A lower bound worked in full for the phenoxyl radical (C₆H₅O), (3e, 3o)

The model geometry is planar C2v, with these bond lengths in Å: C1–O 1.24; C1–C2, C1–C6 1.45; C2–C3, C5–C6 1.37; C3–C4, C4–C5 1.40; C2–H1, C6–H5 1.08; C3–H2, C5–H4 1.08; C4–H3 1.08. Angles: C6–C1–C2 116°, C3–C2–C1 121°, H1–C2–C1 117°, H2–C3–C2 120°. H is the Coulomb Hamiltonian of 3 electrons in the 3 natural orbitals of a ²B₁ CASSCF/6-31G solution, with 23 inner orbitals (13 a₁, 1 a₂, 1 b₁, 8 b₂) kept full.

Orbitals (C2v labels; main atomic weights):
1 (b₁): π(C1–O); O 2p 40%, C1 2p 40%
2 (b₁): nonbonding π; O 2p 40%, C2/C6 2p 32%
3 (b₁): π*(C–O, C–C); C1 2p 47%, O 2p 19%, C2/C6 2p 13%

With E_pq = Σ_σ a†_pσ a_qσ, and leaving out the constant energy of the nuclei and inner orbitals, H = Σ h_pq E_pq + ½ Σ (pq|rs)(E_pq E_rs − δ_qr E_ps). The integrals below, rounded to whole millihartrees (mEh), define this finite model, whose lower bounds say nothing about the continuum. Those not related to them by permutation symmetry are zero.
h₁₁ = −1184, h₂₂ = −900, h₃₃ = −718, h₁₂ = −162, h₁₃ = 10, h₂₃ = −163
(11|11) = 410, (22|22) = 335, (33|33) = 405, (11|22) = 341, (11|33) = 398, (22|33) = 334
(12|12) = 115, (13|13) = 97, (23|23) = 101
(11|12) = 87, (11|13) = −9, (11|23) = 101, (12|13) = 55, (12|22) = 65, (12|23) = 100, (12|33) = 61, (13|22) = 43, (13|23) = 30, (13|33) = −23, (22|23) = 64, (23|33) = 83

Enclose its lowest doublet energy E by a trial state and a certificate short enough to check.

Energy bounds are rounded outwards (lower ones down, upper ones up), and floors on eigenvalues and the certificate's constant are rounded down. Gaps come from the printed energies.

The determinant Φ with occupations |210⟩ has E₀ = 2h₁₁ + h₂₂ + (11|11) + 2(11|22) − (12|12) = −2291. These orthogonal functions have its spin:
E₂₁E₃₂Φ, with squared norm 2 and coupling to Φ −h₁₃ − (11|13) + 2(12|23) − (13|22) = 156
E₃₁²Φ/2, with coupling to Φ (13|13) = 97, lies −2h₁₁ + 2h₃₃ − (11|11) + (33|33) − 2(11|22) + 2(22|33) + (12|12) − (23|23) = 927 above it
E₂₁E₃₁Φ, with coupling to Φ (12|13) = 55
On Φ and these, H − E₀ has the lower triangle [0; 156, 1156; 97, −130, 927; 55, 102, −16, 675]. The coefficients 1, −0.13, −0.12, −0.06 give E ≤ −2291 − 37.82/1.0518 ≤ −2326.95. Full CI, which is numerically exact, gives E ≤ −2333.688, so the correlation energy E₀ − E is 42.688 mEh.

On 3 electrons, H is a sum over pairs of K = (h + h′)/2 + v, where h and h′ act on the pair's two electrons and v is their repulsion. A doublet has on average 1.5 singlet and 1.5 triplet pairs. Each costs at least K's lowest eigenvalue for its spin (the D condition). The normalized pair 11 has 2×(−1184)/2 + 410 = −774.0, and 12 has (−1184 − 900)/2 + 341 ± 115. Here are K's blocks, as rounded lower triangles, each with a floor on its eigenvalues that was proved by exact elimination.
Singlet 11, 12, 13, 22, 23, 33: [−774.0; 8.5, −586.0; −5.7, 74.5, −456.0; 115.0, −22.6, 141.4, −565.0; 77.8, 148.0, 10.0, −24.7, −374.0; 97.0, 42.4, −25.5, 101.0, 2.1, −313.0] ≥ −852.8
Triplet 12, 13, 23: [−816.0; −35.5, −650.0; 52.0, −50.0, −576.0] ≥ −830.4
So E ≥ −1.5×852.8 − 1.5×830.4 = −2524.8, a gap of 448% of the correlation energy.

Holes give the Q condition. The full shell has the Fock elements F₁₁ = −1184 + 410 + 2×341 − 115 + 2×398 − 97 = 492, F₂₂ = −900 + 335 + 2×341 − 115 + 2×334 − 101 = 569, F₃₃ = −718 + 405 + 2×398 − 97 + 2×334 − 101 = 953, F₁₂ = 82, F₁₃ = −36 and F₂₃ = 131, and the energy tr(h + F) = −788. Its 3 holes have −F for h and the same repulsion, and form 1.5 singlet and 1.5 triplet pairs.
Singlet 11, 12, 13, 22, 23, 33: [−82.0; 65.1, −74.5; 12.7, 90.5, −227.5; 115.0, 33.9, 141.4, −234.0; 77.8, 161.0, 50.0, −2.1, −326.0; 97.0, 42.4, −7.1, 101.0, 24.7, −548.0] ≥ −594.4
Triplet 12, 13, 23: [−304.5; −19.5, −421.5; 39.0, −10.0, −528.0] ≥ −535.1
So E ≥ −788 − 1.5×594.4 − 1.5×535.1 ≥ −2482.3, a gap of 348%.

Subtracting squares first does better. Let γ_pq = ⟨E_pq⟩ and Γ_pq,rs = Σ_στ ⟨a†_pσ a†_qτ a_sτ a_rσ⟩ = Γ_qp,sr = Γ_rs,pq in a real state, so that ⟨H⟩ = Σ h_pq γ_pq + ½ Σ (pr|qs) Γ_pq,rs. ‖B‖² is ⟨B†B⟩ summed over any spin components, and P†_pq = a†_p↑a†_q↓ + a†_q↑a†_p↓ (one term if p = q).
s₁ = ‖P†₁₂ + 0.33P†₁₃ + 0.26P†₂₃‖² = 2.353 − 1.1089γ₁₁ − 1.0676γ₂₂ − 0.1765γ₃₃ − 0.1716γ₁₂ − 0.52γ₁₃ − 0.66γ₂₃ + Γ₁₂,₁₂ + Γ₁₂,₂₁ + 0.1089Γ₁₃,₁₃ + 0.1089Γ₁₃,₃₁ + 0.0676Γ₂₃,₂₃ + 0.0676Γ₂₃,₃₂ + 0.66Γ₁₂,₁₃ + 0.52Γ₁₂,₂₃ + 0.66Γ₁₂,₃₁ + 0.52Γ₁₂,₃₂ + 0.1716Γ₁₃,₂₃ + 0.1716Γ₁₃,₃₂
s₂ = ‖P†₂₂ + 0.89P†₁₁ + 0.14P†₃₃ + 0.06P†₂₃‖² = 1.8189 − 0.7921γ₁₁ − 1.0036γ₂₂ − 0.0232γ₃₃ − 0.1368γ₂₃ + 0.39605Γ₁₁,₁₁ + 0.5Γ₂₂,₂₂ + 0.0036Γ₂₃,₂₃ + 0.0036Γ₂₃,₃₂ + 0.0098Γ₃₃,₃₃ + 0.89Γ₁₁,₂₂ + 0.1068Γ₁₁,₂₃ + 0.1246Γ₁₁,₃₃ + 0.12Γ₂₂,₂₃ + 0.14Γ₂₂,₃₃ + 0.0168Γ₂₃,₃₃
s₃ = ‖P†₁₁ + 0.31P†₁₃ + 0.15P†₃₃ + 0.07P†₂₃‖² = 1.2245 − 1.0961γ₁₁ − 0.0049γ₂₂ − 0.1235γ₃₃ − 0.0434γ₁₂ − 0.713γ₁₃ − 0.021γ₂₃ + 0.5Γ₁₁,₁₁ + 0.0961Γ₁₃,₁₃ + 0.0961Γ₁₃,₃₁ + 0.0049Γ₂₃,₂₃ + 0.0049Γ₂₃,₃₂ + 0.01125Γ₃₃,₃₃ + 0.62Γ₁₁,₁₃ + 0.14Γ₁₁,₂₃ + 0.15Γ₁₁,₃₃ + 0.0434Γ₁₃,₂₃ + 0.0434Γ₁₃,₃₂ + 0.093Γ₁₃,₃₃ + 0.021Γ₂₃,₃₃

In ⟨H⟩ − 168.6s₁ − 116.4s₂ − 154.9s₃, these coefficients change:
constant: −2.353×168.6 − 1.8189×116.4 − 1.2245×154.9 ≥ −798.12
γ₁₁: −1184 + 1.1089×168.6 + 0.7921×116.4 + 1.0961×154.9 ≈ −735.05
γ₂₂: −900 + 1.0676×168.6 + 1.0036×116.4 + 0.0049×154.9 ≈ −602.42
γ₃₃: −718 + 0.1765×168.6 + 0.0232×116.4 + 0.1235×154.9 ≈ −666.41
γ₁₂: −324 + 0.1716×168.6 + 0.0434×154.9 ≈ −288.35
γ₁₃: 20 + 0.52×168.6 + 0.713×154.9 ≈ 218.12
γ₂₃: −326 + 0.66×168.6 + 0.1368×116.4 + 0.021×154.9 ≈ −195.55
Γ₁₁,₁₁: 205 − 0.39605×116.4 − 0.5×154.9 ≈ 81.45
Γ₁₂,₁₂: 341 − 168.6 = 172.4
Γ₁₂,₂₁: 115 − 168.6 = −53.6
Γ₁₃,₁₃: 398 − 0.1089×168.6 − 0.0961×154.9 ≈ 364.75
Γ₁₃,₃₁: 97 − 0.1089×168.6 − 0.0961×154.9 ≈ 63.75
Γ₂₂,₂₂: 167.5 − 0.5×116.4 = 109.3
Γ₂₃,₂₃: 334 − 0.0676×168.6 − 0.0036×116.4 − 0.0049×154.9 ≈ 321.42
Γ₂₃,₃₂: 101 − 0.0676×168.6 − 0.0036×116.4 − 0.0049×154.9 ≈ 88.42
Γ₃₃,₃₃: 202.5 − 0.0098×116.4 − 0.01125×154.9 ≈ 199.62
Γ₁₁,₁₃: −18 − 0.62×154.9 ≈ −114.04
Γ₁₁,₂₂: 115 − 0.89×116.4 ≈ 11.4
Γ₁₁,₂₃: 110 − 0.1068×116.4 − 0.14×154.9 ≈ 75.88
Γ₁₁,₃₃: 97 − 0.1246×116.4 − 0.15×154.9 ≈ 59.26
Γ₁₂,₁₃: 202 − 0.66×168.6 ≈ 90.72
Γ₁₂,₂₃: 200 − 0.52×168.6 ≈ 112.33
Γ₁₂,₃₁: 110 − 0.66×168.6 ≈ −1.28
Γ₁₂,₃₂: 86 − 0.52×168.6 ≈ −1.67
Γ₁₃,₂₃: 122 − 0.1716×168.6 − 0.0434×154.9 ≈ 86.35
Γ₁₃,₃₂: 60 − 0.1716×168.6 − 0.0434×154.9 ≈ 24.35
Γ₁₃,₃₃: −46 − 0.093×154.9 ≈ −60.41
Γ₂₂,₂₃: 128 − 0.12×116.4 ≈ 114.03
Γ₂₂,₃₃: 101 − 0.14×116.4 ≈ 84.7
Γ₂₃,₃₃: 166 − 0.0168×116.4 − 0.021×154.9 ≈ 160.79
Sharing each, unrounded, among its equal moments gives new integrals, and a new K.
Singlet 11, 12, 13, 22, 23, 33: [−572.15; 21.09, −549.94; −3.52, −4.16, −272.23; 11.40, −10.02, 141.42, −383.82; 53.66, 109.86, −16.74, 11.50, −224.57; 59.26, 42.43, 34.40, 84.70, 44.56, −267.18] ≥ −589.11
Triplet 12, 13, 23: [−442.74; −2.89, −399.73; 2.47, −41.09, −401.42] ≥ −442.97
So E ≥ −798.12 − 1.5×589.11 − 1.5×442.97 = −2346.24, a gap of 29%, and with the short trial state −2346.24 ≤ E ≤ −2326.95.

What each square buys, with the weights optimized afresh each time:
square | E ≥ with those up to it | E ≥ with all but it
s₁ | −2405.1 | −2495.5
s₂ | −2372.3 | −2405.1
s₃ | −2346.3 | −2372.3

A semidefinite program over all squares of aa, a†a† and a†a (DQG) certifies −2335.201 (a gap of 3.5%, in 0.01 s). Adding T1 and T2′, the sums of two squares of cubic operators whose three-electron terms cancel, gives −2333.689 (exact but for rounding).